Eight bosons on Haldane's sphere at 2l = 9 with gate-screened repulsion

N = 8 bosons share the 10 orbitals of one Landau level on a sphere, a finite shell with l = 9/2. That is the value 2l = (3/2) N − 3 of Jain's ν = 2/3 state. With n_m the number of pairs of angular momentum 2l − m (m even), and Haldane's pseudopotentials V_m as coefficients,
H = 0.7452 n₀ + 0.1812 n₂ + 0.1096 n₄ + 0.0841 n₆ + 0.074 n₈.
These are the rounded values for 1/r − 1/√(r² + 16) (in units of e²/εℓ) in the n = 0 Landau level, with r the chord in magnetic lengths ℓ and radius √(9/2). There is no neutralizing background. Bound the ground-state energy E.

Bounds are rounded outwards (lower ones down, upper ones up), and the certificate's constant down. Gaps come from the printed numbers.

The 5 numbers n_m ≥ 0 sum to 28. Spread evenly over the pair states they give 9.62, the mean energy of all 24,310 states. The occupations 2000400002 of the L_z orbitals give E ≤ 6.93. An unrestricted condensate (90 ms) gives E ≤ 7.76. The best vector in 910 occupation states (30 ms) gives E ≤ 5.48. Gaps to the best upper bound are given as shares of the 4.14 gained below that mean.

Minimizing ⟨H⟩ over mean n_m, under conditions that every state obeys, bounds E from below. The rank-k density multipole has the square G_k = 8 + 2 Σ R_k(m) n_m ≥ 0, where the 6j symbol in R_k(m) = 10(−1)^m{9/2 9/2 9−m; 9/2 9/2 k} makes it a polynomial in x = (9 − m)(10 − m)/49.5 − 1: R₁ = x, R₂ = (99 x² + 2 x − 33)/64.
With G₁ alone, the minimum 4.02 has n₂ = 174/13 and n₄ = 190/13, where R₁ ≈ 0.131, −0.394 and G₁ = 0. Dually, with rounded multipliers, every V_m ≥ 0.1632 + 0.1363 R₁, and Σ R_k n_m ≥ −4, so E ≥ 28·0.1632 − 4·0.1363 ≥ 4.02.
With G₁ and G₂ alone, the minimum 4.31 has n₂ ≈ 20.94, n₄ = 4/91 and n₈ = 442/63, where R₂ ≈ −0.485, −0.288, 0.879 and G₁ = G₂ = 0. Dually, again with rounded multipliers, every V_m ≥ 0.1822 + 0.1526 R₁ + 0.0435 R₂, so E ≥ 28·0.1822 − 4·0.1961 ≥ 4.31.
With G₁, …, G₃ alone, the minimum 4.85 has n₀ ≈ 1.25, n₂ ≈ 17.34, n₆ ≈ 8.58 and n₈ = 46/55, where R₃ ≈ 0.294, −0.261, 0.092, −0.758 and G₁ = G₂ = G₃ = 0.
Each row gives the bound, and the multipole that its minimum violates most, both from unrounded n_m.
conditions | E ≥ | gap | worst multipole | time
G_k, k ≤ 1 | 4.02 | 35% | G₂ = −13 | <1 ms
G_k, k ≤ 2 | 4.31 | 28% | G₃ = −14 | <1 ms
G_k, k ≤ 3 | 4.85 | 15% | all ≥ 0 | <1 ms
Onsager's choice, subtracting the potential's own multipole expansion, gives 4.17 (gap 32%).

A rounded certificate for the full linear program subtracts
0.189 G₁ + 0.126 G₂ + 0.04 G₃
from H, leaving the constant −2.8400 and pair energies ≥ 0.2746. So E ≥ 28·0.2746 − 2.8400 ≥ 4.84. The best trial state's excess of 0.64 over that sits, by unrounded values, in G₂ (49%), G₃ (38%) and n₄ (12%), with the other 1% in smaller terms. The unrounded certificate, which isn't printed, proves the stronger 4.85.

In all, 4.85 ≤ E ≤ 5.48, with the lower bound from the unrounded certificate.

The mean n_m at each optimum, and the structure factor from all the unrounded n_m (uncertified):
m | x | spread evenly | linear program | best trial
0 | 0.82 | 9.67 | 1.25 | 2.62
2 | 0.13 | 7.64 | 17.34 | 13.40
4 | −0.39 | 5.60 | 0 | 3.77
6 | −0.76 | 3.56 | 8.58 | 7.26
8 | −0.96 | 1.53 | 0.84 | 0.95
G_k/8 for k = 1, …, 9, linear program: 0, 0, 0, 1.41, 3.80, 1.88, 0.92, 2.05, 1.81.
Best trial: 0.00, 0.30, 0.73, 1.33, 2.85, 1.78, 1.32, 2.08, 1.77.

Adding ⟨H⟩ ≤ 5.48 and extremizing each quantity proves that every ground state has 1.25 ≤ ⟨n₀⟩ ≤ 2.81, 10.39 ≤ ⟨n₂⟩ ≤ 17.62, 5.66 ≤ ⟨G₅⟩ ≤ 31.67 and G₁ ≤ 3.31. As L(L + 1) = 24.75 G₁, its angular momentum is L ≤ 8, out of a possible 36.